Temple's bound for H₄³⁺ as a piece of the face-centred cubic lattice

Nuclei 1–4, each of charge 1, are fixed at (0,0,0), (0,1,1), (1,1,2) and (2,2,2), in units of 2.5/√2. An electron in ℝ³, at distances r₁, …, r₄ from them, has H = −½Δ − 1/r₁ − 1/r₂ − 1/r₃ − 1/r₄ in atomic units. We enclose its ground energy E from a trial function's mean ⟨H⟩ and variance σ².

Bounds are rounded outwards (lower ones down, upper ones up), and gaps come from the printed numbers. Each basis's ⟨H⟩ and Eckart's numerator are rounded up, and ρ and Eckart's denominator down.

The point group C₂ makes the sites within {1,4} and {2,3} equivalent. The distances, which the sums use unrounded, are
site | to 1 | to 2 | to 3 | to 4 | others' charge/distance, summed | ⟨H⟩ in its 1s orbital
1 | 0 | 2.5 | 4.33 | 6.12 | 0.794 | −1.28
2 | 2.5 | 0 | 2.5 | 4.33 | 1.03 | −1.51

The ground state has no node, so the group leaves it unchanged, and all trial functions below are invariant too. If ρ is at most the next level of that symmetry, then ⟨(H−E)(H−ρ)⟩ ≥ 0, so E ≥ ⟨H⟩ − σ²/(ρ − ⟨H⟩) once ⟨H⟩ < ρ. Birman–Schwinger with N Sturmian shells on each of the 4 sites and a bounded tail certifies these floors under the first three such levels:
N | lowest | second | third | time
2 | −2.11 | −1.98 | −1.27 | 30 ms
4 | −1.70 | −1.38 | −0.957 | 40 ms
6 | −1.66 | −1.25 | −0.932 | 0.1 s
8 | −1.65 | −1.22 | −0.927 | 0.3 s
12 | −1.640 | −1.203 | −0.9251 | 4.9 s
So take ρ = −1.21.

As a first trial function u, add up
3e^(−0.5rᵢ²) + 2e^(−3rᵢ²) for i = 1,4;
e^(−0.1rᵢ²) + 10e^(−0.5rᵢ²) + 6e^(−3rᵢ²) for i = 2,3.
With T = −½Δ and V = T − H, normalized u has ⟨T⟩ = 0.502, ⟨V⟩ = 2.113, ‖Tu‖² = 0.886, 2⟨Tu,Vu⟩ = 3.435 and ⟨V²⟩ = 5.431. So ⟨H⟩ is in [−1.612, −1.611] and σ² = ‖Hu‖² − ⟨H⟩² ≈ 0.886 − 3.435 + 5.431 − 2.596, from unrounded integrals, is at most 0.287, which gives E ≥ −1.612 − 0.287/0.401 ≥ −2.33.

Now give each site Gaussians with exponents 0.025×2.5ʲ, j = 0–31 for s, 1–10 for p, 1–6 for d and 2–4 for f, and keep their combinations of that symmetry; the interval integrals take 6.6 s. Temple uses the Ritz vector, and Lehmann's bound is Temple's maximized over the basis, which grows in j or in angular momentum, whichever gives the smaller σ². The split is the percentage of σ² within 0.12 of a site, from 0.12 to 1.2, and beyond 1.2 (uncertified).
basis | size | ⟨H⟩ | σ² ≤ | split | Temple | Lehmann | its gap/(−E)
s, j≤3 | 8 | −1.571 | 0.343 | 38/52/10 | −2.53 | −2.38 | 49%
s, j≤6 | 14 | −1.619 | 0.230 | 80/15/5 | −2.19 | −2.07 | 28%
s, j≤10 | 22 | −1.620 | 0.0621 | 67/16/17 | −1.78 | −1.76 | 8.6%
s, j≤15 | 32 | −1.6209 | 0.0244 | 18/39/43 | −1.681 | −1.678 | 3.5%
sp, j≤15 | 92 | −1.6363 | 0.00571 | 73/14/13 | −1.650 | −1.650 | 0.84%
sp, j≤20 | 102 | −1.63631 | 0.00194 | 22/41/37 | −1.6409 | −1.6407 | 0.27%
spd, j≤20 | 162 | −1.63676 | 0.000577 | 74/15/11 | −1.6382 | −1.6381 | 0.082%
spd, j≤25 | 172 | −1.636765 | 0.000201 | 26/43/31 | −1.63724 | −1.63718 | 0.025%
spdf, j≤25 | 214 | −1.636784 | 6.55×10⁻⁵ | 72/15/13 | −1.63694 | −1.63692 | 0.0083%
spdf, j≤31 | 226 | −1.6367846 | 2.47×10⁻⁵ | 26/41/33 | −1.636843 | −1.636823 | 0.0023%
In the last row Temple's bound is 2.47×10⁻⁵/0.427 ≈ 5.8×10⁻⁵ under ⟨H⟩, and beats the Sturmian floor −1.640.

Raising the top exponent from 6.1 to 238 divides σ² by 3.7 and lifts Temple's bound by 0.41, while the unrounded ⟨H⟩ moves by 0.002. A missing cusp costs variance in proportion to (charge × ψ)² at the site. The best ψ has |ψ| = 0.13 at {1,4} and |ψ| = 0.40 at {2,3}, which, counting every site, predicts shares of 10% and 90%; within 0.12 of the sites, the row s, j≤6 has 9% and 91%.

Leaving out some of the 226 functions moves the two unrounded bounds as follows:
left out | ⟨H⟩ rises by | Lehmann falls by
j>10 | 6.3×10⁻⁶ | 0.086
exponents up to 0.0625 | 1.6×10⁻⁶ | 4.3×10⁻⁶
p | 0.0016 | 0.0093
d | 0.00029 | 0.0021
f | 2.0×10⁻⁵ | 0.00025
those on {1,4} | 0.0061 | 0.0036
those on {2,3} | 0.094 | 0.13

The second level's floor from N = 2, −1.98, is under E itself and can't serve as ρ. With ρ = −1.38 from N = 4, Temple's last gap would be 9.6×10⁻⁵ in place of 5.8×10⁻⁵. Ignoring symmetry, ρ couldn't exceed the first excited level, about −1.420 (uncertified), which would widen the gap at least 1.9-fold. Lehmann's method with two levels under ρ = −0.926 gives E ≥ −1.636808. Its floor for the second level of this symmetry, with the second Ritz value, puts that level in [−1.196052, −1.196007], which is [0.440732, 0.440801] above E. By Eckart's inequality, at most (⟨H⟩ − E)/(ρ − E) ≤ 2.4×10⁻⁵/0.426 ≤ 5.7×10⁻⁵ of the last Ritz vector's squared norm lies outside the true state. Altogether −1.636808 ≤ E ≤ −1.6367846.